Magnetization steps of spins 1/2 on a 10-site fragment of the body-centred cubic lattice

All 10 sites have spin s = 1/2. H = Σ J Sᵢ·Sⱼ over 16 bonds:
J = 1 on 1–2, 1–3, 2–4, 2–5, 2–6, 2–7, 3–5, 3–7, 4–8, 4–9, 5–9, 6–8, 6–9, 7–9, 8–10, 9–10
Bound the lowest energy E(S) of each total spin. With M the total Sᶻ, which M are provably the ground state's in H − hM?

Bounds on E(S) are rounded outwards (lower ones down, upper ones up), and the largest ε is rounded up. Gaps, steps and percentages come from the printed numbers.

The polarized state has E(5) = 16×0.25 = 4. A magnon Σ uᵢS⁻ᵢ lowers this by ε if εuᵢ = Σⱼ J sⱼ(uᵢ − uⱼ). Here Σⱼ J sⱼ is 1 on {1,10}, 2.5 on {2,9} and 1.5 on {3…8}, which leads to ε(ε − 3/2)²(ε³ − (13/2)ε² + (49/4)ε − 55/8)(ε⁴ − (13/2)ε³ + (57/4)ε² − (95/8)ε + 3) = 0. The largest ε is the top root of ε³ − (13/2)ε² + (49/4)ε − 55/8, just under 3.677. Magnons are bosons whose hard cores and SᶻSᶻ repulsion (J > 0) only raise the energy, so E(5 − k) ≥ 4 − 3.677k, and ε is the saturation field.

For S = 2, split H − (53/30)M into solvable pieces, whose minima add up to a lower bound. S(A) sums the spins on the sites A, and a ⊗ b → c gives the sizes of two spins and of their sum. M′ is a piece's own M:
  (1/5) S₁·S₃ − (1/5)M′ is least at 1/2 ⊗ 1/2 → 0: (1/5)×(−3/4) − (1/5)×0 = −3/20; likewise S₈·S₁₀
  (1/10) S₂·S(1,4) − (3/20)M′ is least at 1/2 ⊗ 1 → 1/2: (1/10)×(−1) − (3/20)×(1/2) = −7/40; likewise S₂·S(1,6), S₉·S(5,10) and S₉·S(7,10)
  (1/3) S₂·S(1,4,5,6,7) is least at 1/2 ⊗ 5/2 → 2: (1/3)×(−7/4) = −7/12; likewise S₉·S(4,5,6,7,10)
  (1/6) S₃·S(1,5) − (1/4)M′ is least at 1/2 ⊗ 1 → 1/2: (1/6)×(−1) − (1/4)×(1/2) = −7/24; likewise S₃·S(1,7), S₈·S(4,10) and S₈·S(6,10)
  (7/15) S(2,3)·S(1,5,7) − (7/10)M′ is least at 1 ⊗ 3/2 → 1/2: (7/15)×(−5/2) − (7/10)×(1/2) = −91/60; likewise S(8,9)·S(4,6,10)
  (11/30) S(2,8)·S(4,6) − (11/30)M′ is least at 1 ⊗ 1 → 0: (11/30)×(−2) − (11/30)×0 = −11/15; likewise S(3,9)·S(5,7)
  (1/15) S(2,9)·S(4,5,6) − (1/10)M′ is least at 1 ⊗ 3/2 → 1/2: (1/15)×(−5/2) − (1/10)×(1/2) = −13/60; likewise S(2,9)·S(4,5,7), S(2,9)·S(4,6,7) and S(2,9)·S(5,6,7)
Bonds in several pieces get their full J: 7/15 + 1/3 + 2×1/10 = 1 on 1–2; 7/15 + 1/5 + 2×1/6 = 1 on 1–3; 11/30 + 1/3 + 1/10 + 3×1/15 = 1 on 2–4; 7/15 + 1/3 + 3×1/15 = 1 on 2–5; 7/15 + 11/30 + 1/6 = 1 on 3–5 (and bonds equivalent by symmetry). The pieces' fields total 7/10 + 2×1/4 + 1/5 + 2×3/20 = 17/10 on 1, 10; 7/10 + 11/30 + 2×3/20 + 4×1/10 = 53/30 on 2, 9; 7/10 + 11/30 + 2×1/4 + 1/5 = 53/30 on 3, 8; 7/10 + 11/30 + 1/4 + 3/20 + 3×1/10 = 53/30 on 4, 5, 6, 7. The field missing on single spins costs at most 2×(1/15)×(1/2) = 1/15. The sum is −2×3/20 − 4×7/40 − 2×7/12 − 4×7/24 − 2×91/60 − 2×11/15 − 4×13/60 − 1/15 = −263/30, so at M = S, E(S) ≥ −263/30 + (53/30)S.

A moment bound minimizes ⟨H⟩ requiring only ⟨O†O⟩ ≥ 0 for spin polynomials O of a given degree (at degree 3, scalars and vectors on connected sites), and that S² acts as S(S+1) in the moments used. From degree 2 it also uses two facts about a sector's lowest state: ⟨[H, Sᵢ·Sⱼ×Sₖ]⟩ = 0, and ⟨[O, [H, O]]⟩ ≥ 0 for O = Σ c Sᵢ·Sⱼ. At S = 2 the sizes are 17 (<0.1 s), 175 (0.1 s) and 507 (0.4 s) moments. Certified bounds on E(S), with the pieces retuned for each S:
S | multiplets | magnons ≥ | pieces ≥ | degree 1 ≥ | degree 2 ≥ | degree 3 ≥ | trial ≤
4 | 9 | 0.323 | 0.150 | −6.799 | 0.323 | 0.323 | 0.324
3 | 35 | −3.354 | −2.917 | −9.273 | −2.496 | −2.482 | −2.481
2 | 75 | −7.031 | −5.234 | −11.097 | −4.453 | −4.413 | −4.408
1 | 90 | −10.708 | −6.000 | −11.572 | −5.827 | −5.822 | −5.821
0 | 42 | −14.385 | −6.000 | −9.473 | −5.092 | −5.086 | −5.085

Relative to the spectrum's width, about 4 + 5.821 = 9.821, the worst gaps to the trial energies are 95% for magnons (at S = 0), 9.3% for pieces (at S = 0), 73% for degree 1 (at S = 4), 0.46% for degree 2 (at S = 2) and 0.051% for degree 3.

M = S is lowest wherever its trial energy − hS is below the lower bound − hS′ of every other spin S′. That proves these steps below saturation:
  M = 1 between h = 0 and −4.413 + 5.821 = 1.408
  M = 2 between h = −4.408 + 5.822 = 1.414 and −2.482 + 4.408 = 1.926
  M = 3 between h = −2.481 + 4.413 = 1.932 and 0.323 + 2.481 = 2.804
  M = 4 between h = 0.324 + 2.482 = 2.806 and 4 − 0.324 = 3.676
The widest of these, at 1/5 of the full M, spans 38% of the saturation field. With the upper and lower bounds swapped, the same test shows that S = 0 is never lowest at any h ≥ 0. The graph is bipartite, so Lieb–Mattis gives S = 1 at h = 0 without any numerics.